Seven quantum particles joined as a network of 10 bonds: bounds from springs

Seven distinguishable particles of mass 1 move in the three-dimensional continuum at zero total momentum. They are bonded along 12, 13, 14, 25, 26, 34, 36, 45, 56, 57, and H = Σpᵢ²/2mᵢ + Σ_bonds v(r), with ħ = 1. Bound the ground-state energy E for v = −1/r and v = r.

Bounds are rounded outwards (lower ones down, upper ones up), and the constants in their formulas in the safe direction. Percentages come from the printed numbers.

If the kinetic energy is at least Σap², with each p conjugate to its bond, then E is at least the sum of the lowest levels e(a) of ap² + v. The naive split divides each particle's 1/2m equally among its bonds. Any springs kr²/2 on the bonds give a split that wastes nothing: if their ground state has ⟨r²⟩ = (3/2)D on a bond, then a = kD²/2 and p = Σₗ⟨rₗ·r⟩pₗ/⟨r²⟩ (optimized Hall–Post). In the tables D, a and e are rounded down in turn, and sums count each bond of a row. For k = 1 the normal modes' z = ω² solve (z − 3)(z − 5)(z⁴ − 12z³ + 48z² − 74z + 35) = 0, and are 0.846, 2.17, 3, 3.44, 5, 5.55, so Σω = ΣD ≈ 10.57.
bonds | naive a | D | a
12, 36 | 1/6 + 1/6 = 1/3 | 1.066558 | 0.568772
13 | 1/6 + 1/6 = 1/3 | 1.024563 | 0.524864
14, 34 | 1/6 + 1/6 = 1/3 | 1.023915 | 0.524200
25, 56 | 1/6 + 1/8 = 7/24 | 0.998725 | 0.498725
26 | 1/6 + 1/6 = 1/3 | 1.024563 | 0.524864
45 | 1/6 + 1/8 = 7/24 | 1.039662 | 0.540448
57 | 1/8 + 1/2 = 5/8 | 1.302967 | 0.848861

For v = −1/r, scaling gives e(a) = −0.25/a. The best springs obey k ∝ 1/D^(3/2), solved by iteration (0.06 s) and rounded.
bond | naive e | e at k = 1 | tuned k | D | a | e
12 (×2) | −0.7500 | −0.4396 | 0.88 | 1.1168 | 0.5487 | −0.4557
13 | −0.7500 | −0.4764 | 0.96 | 1.0517 | 0.5309 | −0.4709
14 (×2) | −0.7500 | −0.4770 | 0.97 | 1.0475 | 0.5321 | −0.4699
25 (×2) | −0.8572 | −0.5013 | 1 | 1.0248 | 0.5251 | −0.4761
26 | −0.7500 | −0.4764 | 0.97 | 1.0447 | 0.5293 | −0.4724
45 | −0.8572 | −0.4626 | 0.91 | 1.0919 | 0.5424 | −0.4610
57 | −0.4000 | −0.2946 | 0.31 | 2.2370 | 0.7756 | −0.3224
Summing over bonds gives E ≥ −7.4716 (naive), −4.5458 (k = 1) and −4.5301 (tuned k). Parabolas α + 0.0756 kr²/2 that touch v lie above it, so envelope theory gives Σα + (3/2)Σω ≤ −6.0372 + 14.6368 × √0.0756, and E ≤ −2.0127. A Gaussian with variances sD has ⟨H⟩ ≤ 3.6592/s − 7.5010/√s, so E ≤ −3.8440 at s = 0.952. Write it as exp(−ρ²/4s). Any function of this hyperradius ρ sees at most −0.81316∇² − 30.476/ρ in 18 dimensions, the operator that reproduces those terms, so E ≤ −3.9522.
Thus −4.5301 ≤ E ≤ −3.9522. Relative to the best upper bound, the three splits fall short by 89%, 15% and 15%, and the envelope misses by 49%. Tuning the springs closes 3% of the gap left at k = 1.

For v = r, scaling gives e(a) ≥ 2.3381 a^(1/3). The best springs obey k ∝ 1/√D, solved by iteration (0.06 s) and rounded.
bond | naive e | e at k = 1 | tuned k | D | a | e
12 (×2) | 1.621 | 1.93720 | 0.96 | 1.082031 | 0.561979 | 1.92946
13 | 1.621 | 1.88601 | 0.99 | 1.032421 | 0.527617 | 1.88930
14 (×2) | 1.621 | 1.88522 | 0.99 | 1.030829 | 0.525991 | 1.88736
25 (×2) | 1.550 | 1.85417 | 1 | 1.004819 | 0.504830 | 1.86170
26 | 1.621 | 1.88601 | 0.99 | 1.031090 | 0.526257 | 1.88768
45 | 1.550 | 1.90450 | 0.98 | 1.051039 | 0.541294 | 1.90549
57 | 1.999 | 2.21381 | 0.84 | 1.412693 | 0.838194 | 2.20450
Summing over bonds gives E ≥ 16.375 (naive), 19.24351 (k = 1) and 19.24401 (tuned k). Parabolas α + 0.761 kr²/2 that touch v lie above it, so envelope theory gives Σα + (3/2)Σω ≤ 6.791 + 15.582 × √0.761, and E ≤ 20.385. A Gaussian with variances sD has ⟨H⟩ ≤ 3.8955/s + 16.534 √s, so E ≤ 19.300 at s = 0.606. Functions of its hyperradius see at most −0.86567∇² + 3.9516 ρ in 18 dimensions, so E ≤ 19.288.
Thus 19.24401 ≤ E ≤ 19.288. Relative to the best upper bound, the three splits fall short by 15%, 0.23% and 0.23%, and the envelope misses by 5.7%. Tuning the springs closes 1% of the gap left at k = 1.